Three to six bosons with a Morse potential in two dimensions: energy bounds

N bosons move in the two-dimensional continuum at zero total momentum, with H = Σpᵢ²/2m + Σv(rᵢⱼ) and
v(r) = 4 exp(−2r) − 3 exp(−r).
Units are ħ = m = 1. Bound the ground-state energy E for N = 3 to 6, and decide which clusters are stable.

Bounds and ranges are rounded outwards (lower ends down, upper ends up), with pair levels and h's gap to the continuum rounded down, and ⟨h⟩ and its terms up. Percentages come from the printed numbers, and those after ≤ are rounded up.

Pair bounds. E is at least the number of pairs times the lowest level of h = −a∇² + v. Dropping each pair's overall motion gives a = 1/(N − 1); the Hall–Post identity Σ(pᵢ − pⱼ)² = NΣpᵢ² − (Σpᵢ)² drops nothing and gives a = 2/N. From above, exp(−Σrᵢⱼ²/2Ns) gives each pair ⟨h⟩ = a/2s + ⟨v⟩. Percentages are gaps to the best upper bound, relative to its size.

N = 3. With a = 0.5, E ≥ 3 × (−0.22841) = −0.68523 (19%); with a ≈ 0.6667, E ≥ 3 × (−0.19335) = −0.58005 (0.98%, 0.02 s). At s = 2.6, E ≤ 3 × (0.1283 − 0.3158) = −0.5625; a function of Σrᵢⱼ² reaches −0.5700.

N = 4. With a ≈ 0.3333, E ≥ 6 × (−0.2741) = −1.6446 (21%); with a = 0.5, E ≥ 6 × (−0.2285) = −1.3710 (1.3%, 0.01 s). At s = 2.12, E ≤ 6 × (0.1180 − 0.3410) = −1.3380; a function of Σrᵢⱼ² reaches −1.3441.

N = 5. With a = 0.25, E ≥ 10 × (−0.3033) = −3.0330 (21%); with a = 0.4, E ≥ 10 × (−0.2542) = −2.5420 (1.4%, 0.01 s). At s = 1.85, E ≤ 10 × (0.1082 − 0.3564) = −2.4820; a function of Σrᵢⱼ² reaches −2.4879.

N = 6. With a = 0.2, E ≥ 15 × (−0.3240) = −4.8600 (20%); with a ≈ 0.3333, E ≥ 15 × (−0.2741) = −4.1115 (1.7%, 0.02 s). At s = 1.67, E ≤ 15 × (0.09981 − 0.36711) = −4.00950; a function of Σrᵢⱼ² reaches −4.01386.

Upper bounds from sums of K Gaussians exp(−Σcᵢⱼrᵢⱼ²), symmetrized as needed:
system | K | E ≤ | gap to the best lower bound | time
N = 3 | 1 | −0.5628 | 3.0% | 0.02 s
N = 3 | 4 | −0.5744 | 0.98% | 0.1 s
N = 3 | 12 | −0.5744 | 0.98% | 0.7 s
N = 3 | 32 | −0.5744 | 0.98% | 4.1 s
N = 4 | 1 | −1.338 | 2.4% | 0.02 s
N = 4 | 4 | −1.354 | 1.3% | 0.6 s
N = 4 | 10 | −1.354 | 1.3% | 3.7 s
N = 4 | 24 | −1.354 | 1.3% | 16 s
N = 5 | 1 | −2.483 | 2.4% | 0.04 s
N = 5 | 2 | −2.505 | 1.5% | 1.2 s
N = 5 | 6 | −2.507 | 1.4% | 10 s
N = 5 | 14 | −2.507 | 1.4% | 54 s
N = 6 | 1 | −4.009 | 2.5% | 0.3 s
N = 6 | 2 | −4.042 | 1.7% | 13 s
N = 6 | 4 | −4.044 | 1.7% | 49 s
N = 6 | 7 | −4.044 | 1.7% | 129 s
Temple's inequality is not used, as it needs ⟨H²⟩, which for this potential and these states was not available in closed form.

Uncertified moments, in h's lowest level / in the last trial state:
N | ⟨T⟩ | rms r | R: probability of r < R
3 | 0.3740 / 0.3769 | 2.399 / 2.355 | 0.75: 0.098 / 0.100; 1.9: 0.512 / 0.508; 4.3: 0.948 / 0.956
4 | 0.7114 / 0.7085 | 2.114 / 2.085 | 0.7: 0.099 / 0.104; 1.7: 0.505 / 0.499; 3.7: 0.946 / 0.953
5 | 1.121 / 1.098 | 1.944 / 1.930 | 0.67: 0.099 / 0.108; 1.6: 0.509 / 0.503; 3.4: 0.949 / 0.953
6 | 1.594 / 1.531 | 1.829 / 1.827 | 0.65: 0.099 / 0.112; 1.5: 0.496 / 0.492; 3.2: 0.952 / 0.953
Dividing ⟨h⟩'s excess by h's even-parity gap bounds the chance that a pair is outside that level: (−0.191466 + 0.19335)/0.19334 ≤ 0.98% for N = 3, (−0.22566 + 0.2285)/0.2284 ≤ 1.3% for N = 4, (−0.25070 + 0.2542)/0.2541 ≤ 1.4% for N = 5 and (−0.26960 + 0.2741)/0.2740 ≤ 1.7% for N = 6.

Results. Two particles have energy in [−0.14214, −0.14213]. For N = 3, −0.58005 ≤ E ≤ −0.5744: it is 0.4322 to 0.4380 below its lowest break-up threshold. For N = 4, −1.3710 ≤ E ≤ −1.354: it is 0.773 to 0.797 below its lowest break-up threshold. For N = 5, −2.5420 ≤ E ≤ −2.507: it is 1.136 to 1.188 below its lowest break-up threshold. For N = 6, −4.1115 ≤ E ≤ −4.044: it is 1.50 to 1.61 below its lowest break-up threshold.